Two electrons and a fixed charge of 1.5: a lower bound from the local energy, built term by term

Electrons 1 and 2 move around a fixed nucleus of charge 1.5. Their distances from it are a and b, and from each other u, and ∇ acts on the coordinates of both. E is the ground-state energy. In atomic units
  H = −∇²/2 + V, with V = −3/(2a) − 3/(2b) + 1/u.
A large variational calculation gives E ≈ −1.46528 (computed), and the continuum starts at −1.125. The task is to prove a lower bound without a basis set.

Use Hylleraas's coordinates s = a + b, t = a − b and u. Let p = ab, and let c = (a² + b² − u²)/(2ab) be the cosine of the angle at the nucleus. So V = 1/u − 3s/(2p), and the configurations are |t| ≤ u ≤ s. The lowest state is unique and has no nodes, so it is a function of s, t and u that is even in t. With Δ = ∇²,
  |∇s|² = 2, |∇t|² = 2, |∇u|² = 2, ∇s·∇t = 0, ∇s·∇u = s(1 − c)/u, ∇t·∇u = t(1 + c)/u, Δs = 2s/p, Δt = −2t/p, Δu = 4/u.

The local energy of φ = exp(−S) is
  W = Hφ/φ = V + ΔS/2 − |∇S|²/2.
For any state ψ of this form, integration by parts gives ⟨ψ|H − W|ψ⟩ = ∫|∇ψ − ψ∇φ/φ|²/2 ≥ 0, so E ≥ inf W (Barta's inequality). Here S must be finite inside the region. It may have cusps, but no kink across a surface, which would add a delta function to W. W is concave in the coefficients of S, so optimizing them is a convex problem with one constraint for each configuration, and only a few constraints are active. Adding a multiple of f to S changes W at the rate Δf/2 − ∇S·∇f. It can raise the best bound by at most its coefficient times the sum of these rates, weighted by the active constraints' Lagrange multipliers. Limits are for ε → 0⁺. Where W diverges, the constraint is that its leading coefficient is not negative, and the rates are those of that coefficient. The rates use the printed coefficients. Multipliers and optimized values are only computed. The multipliers add up to 1, apart from those where W diverges, and negligible ones are left out. “Proved” means that W ≥ the bound, with its denominators cleared, was verified rigorously for all configurations by Bernstein subdivision. Proved bounds are rounded down, and the gaps and their percentages come from the bounds and E as printed.

Start with S = αs + βu, for which
  W = (2β + 1)/u − α² − β² − αβs(1 − c)/u + (2α − 3)s/(2p).
With β = 0 and α = 1.5, E ≥ −2.25 is proved, which leaves a gap of 0.78 to the computed E.
At the optimum, the active constraints are:
  (1) s = 2/ε, t = 1/ε, u = 1/ε (both far away, in line on the same side of the nucleus): W → −α² − β², multiplier 1
  (2) s = 2 + ε, t = 2, u = 2 (electron 2 at the nucleus, in line on the same side of the nucleus): εW → 2α − 3, multiplier 1.5

Each new term comes from a scan of simple ones, with constants sized from the variational wave function. Every candidate in turn is added, with all the coefficients roughly optimized, and one is picked by how much of the gap it closes, with a penalty for a long Δf. The other candidates shown are sampled afterwards, favouring those that gain, but leaving out any that beat it or nearly tie. Pairs of the candidates shown are tried too, though some may be skipped. A pair is kept only if it looks clearly better than those tried that include the term picked and have no tiny coefficient. The search also tries dropping a term that it added earlier, or changing any constant in it. These tries are reported only when they are adopted.

Round 1. About 90 candidates are tried for a term γf, including these:
  f = ln(5 + a) + ln(5 + b), Δf = 2/(a(5 + a)) − 1/(5 + a)² + 2/(b(5 + b)) − 1/(5 + b)².
  f = t²/u, Δf = −4t²(1 + c)/u³ + 4/u − 4t²/(up).
  f = s², Δf = 4 + 4s²/p. It makes ε²W → −4γ² at s = 1/ε + 2, t = 0, u = 2, so γ = 0.
  f = t²/(2 + s + u), Δf = 4/(2 + s + u) − 4t²/(p(2 + s + u)) − 4t²(2 + c)/(u(2 + s + u)²) − 2st²/(p(2 + s + u)²) + 4st²(1 − c)/(u(2 + s + u)³) + 8t²/(2 + s + u)³.
  f = t²/(5 + s + u), Δf = 4/(5 + s + u) − 4t²/(p(5 + s + u)) − 4t²(2 + c)/(u(5 + s + u)²) − 2st²/(p(5 + s + u)²) + 4st²(1 − c)/(u(5 + s + u)³) + 8t²/(5 + s + u)³.
  f = st²/(s² + t²), Δf = 4s(s⁴ − 10s²t² + 5t⁴)/((s² + t²)²(s² − t²)).
With all the coefficients optimized again:
  f | rates at (1), (2) | weighted sum | best γ | bound
  ln(5 + a) + ln(5 + b) | 0, 0.4 | 0.6 | 6.9 | −1.72
  t²/u | 0, −4 | −6 | −0.083 | −1.81
  t²/(2 + s + u) | 0.33, −1.6 | −2.1 | no gain (meaning under about 1% of what is left to gain)
  t²/(5 + s + u) | 0.33, −0.99 | −1.2 | no gain
  st²/(s² + t²) | 0.36, −1 | −1.1 | −0.25 | −2.00
Keep ln(5 + a) + ln(5 + b), so that S = αs + βu + γ(ln(5 + a) + ln(5 + b)).
With γ = 7, β = −0.06 and α = 0.2, E ≥ −1.73 is proved, which leaves a gap of 0.26.
At the optimum, the active constraints are:
  (1) s = 3.28, t = 2.53, u = 2.53 (in line on the same side of the nucleus): multiplier 0.54
  (2) s = 1.95, t = 0.15, u = 1.95 (in line on opposite sides of the nucleus): multiplier 0.46
Constraint (1) lies on u = t, where
  W = (2β + 1)/t + 4γ/((10 + s − t)(s − t)) − 2γ/(10 + s − t)² + 2γ/((5 + 0.5s + 0.5t)(s + t)) − γ/(2(5 + 0.5s + 0.5t)²) + 2(2α − 3)s/(s² − t²) − (α + γ/(10 + s − t) + 0.5γ/(5 + 0.5s + 0.5t))² − (β − γ/(10 + s − t) + 0.5γ/(5 + 0.5s + 0.5t))².

Round 2. About 90 candidates are tried for a term δf, including these:
  f = t²/(10 + s)², Δf = 4/(10 + s)² − 4t²/(p(10 + s)²) − 4st²/(p(10 + s)³) + 12t²/(10 + s)⁴.
  f = t⁴/s³, Δf = 24t²/s³ + 24t⁴/s⁵ − 14t⁴/(s³p).
  f = t²/u.
  f = t²/(10 + s)³, Δf = 4/(10 + s)³ − 4t²/(p(10 + s)³) − 6st²/(p(10 + s)⁴) + 24t²/(10 + s)⁵.
With all the coefficients optimized again:
  f | rates at (1), (2) | weighted sum | best δ | bound
  t²/(10 + s)² | −0.041, 0.014 | −0.016 | −3.5 | −1.679
  t⁴/s³ | −0.26, 0.036 | −0.12 | no gain
  t²/u | −4.9, 1.0 | −2.2 | −0.092 | −1.590
  t²/(10 + s)³ | −0.0031, 0.0012 | −0.0011 | −40 | −1.685
Keep t²/u, so that S = αs + βu + γ(ln(5 + a) + ln(5 + b)) + δt²/u.
With δ = −0.09, γ = 3, β = −0.16 and α = 0.82, E ≥ −1.592 is proved, which leaves a gap of 0.13.
At the optimum, the active constraints are:
  (1) s = 4.01, t = 2.7, u = 3.08 (60° apart as seen from the nucleus): multiplier 0.66
  (2) s = 1.08, t = 0, u = 1.08 (in line on opposite sides of the nucleus): multiplier 0.34
Constraint (2) lies on s = u, t = 0, where
  W = (4α + 2β + 2δ − 5)/u + 4γ/(u(5 + 0.5u)) − γ/(5 + 0.5u)² − (α + β + γ/(5 + 0.5u))².

Round 3. About 80 candidates are tried for a term ηf, including these:
  f = u³/(1 + s)², Δf = 24u/(1 + s)² − 12su(1 − c)/(1 + s)³ − 4su³/(p(1 + s)³) + 12u³/(1 + s)⁴.
  f = u²/(10 + s)², Δf = 12/(10 + s)² − 8s(1 − c)/(10 + s)³ − 4su²/(p(10 + s)³) + 12u²/(10 + s)⁴.
  f = t²/(0.5 + t²), Δf = 4/(0.5 + t²) − 4t²/(p(0.5 + t²)) − 20t²/(0.5 + t²)² + 4t⁴/(p(0.5 + t²)²) + 16t⁴/(0.5 + t²)³.
  f = t²u/(1 + s)³, Δf = 4t²(2 + c)/(u(1 + s)³) + 4u/(1 + s)³ − 4t²u/(p(1 + s)³) + 6st²(c − 1)/(u(1 + s)⁴) − 6st²u/(p(1 + s)⁴) + 24t²u/(1 + s)⁵.
  f = t²u/(3 + s)³, Δf = 4t²(2 + c)/(u(3 + s)³) + 4u/(3 + s)³ − 4t²u/(p(3 + s)³) + 6st²(c − 1)/(u(3 + s)⁴) − 6st²u/(p(3 + s)⁴) + 24t²u/(3 + s)⁵.
  f = t⁴/(1 + s)⁴, Δf = 24t²/(1 + s)⁴ − 8t⁴/(p(1 + s)⁴) − 8st⁴/(p(1 + s)⁵) + 40t⁴/(1 + s)⁶.
  f = u/(10 + s), Δf = 4/(u(10 + s)) − 2s(1 − c)/(u(10 + s)²) − 2su/(p(10 + s)²) + 4u/(10 + s)³.
With all the coefficients optimized again:
  f | rates at (1), (2) | weighted sum | best η | bound
  u³/(1 + s)² | 1.4, −0.46 | 0.77 | 0.059 | −1.557
  u²/(10 + s)² | 0.024, −0.0015 | 0.015 | 3.7 | −1.553
  t²/(0.5 + t²) | −0.073, 4 | 1.3 | 0.0034 | −1.588
  t²u/(1 + s)³ | 0.17, 0.24 | 0.19 | 0.18 | −1.564
  t²u/(3 + s)³ | 0.043, 0.032 | 0.039 | 0.65 | −1.573
  t⁴/(1 + s)⁴ | 0.17, 0 | 0.11 | 0.15 | −1.575
  u/(10 + s) | 0.032, −0.076 | −0.0047 | −2.4 | −1.583
Keep u²/(10 + s)², so that S = αs + βu + γ(ln(5 + a) + ln(5 + b)) + δt²/u + ηu²/(10 + s)².
With η = 3.7, δ = −0.09, γ = 3.2, β = −0.265 and α = 0.79, E ≥ −1.556 is proved, which leaves a gap of 0.091.

So far, S = 0.79s − 0.265u + 3.2(ln(5 + a) + ln(5 + b)) − 0.09t²/u + 3.7u²/(10 + s)²
gives E ≥ −1.556. The gap is 12% of the first one, and 27% of the binding energy. Optimized, all the terms give −1.553, and leaving out one that was added earlier would give:
  without ln(5 + a) + ln(5 + b): −1.81
  without t²/u: −1.69

The search went further. Those steps are left out, as each gained little or was not proved, but they did lead to a better bound. The best one proved is E ≥ −1.537, which leaves a gap of 0.072, and comes from
  S = 0.854s − 0.325u + 3(ln(5 + a) + ln(5 + b)) − 0.106t²/u + 3u²/(10 + s)² + 0.3t²/(1 + s)³ + 0.1u²/(s + u).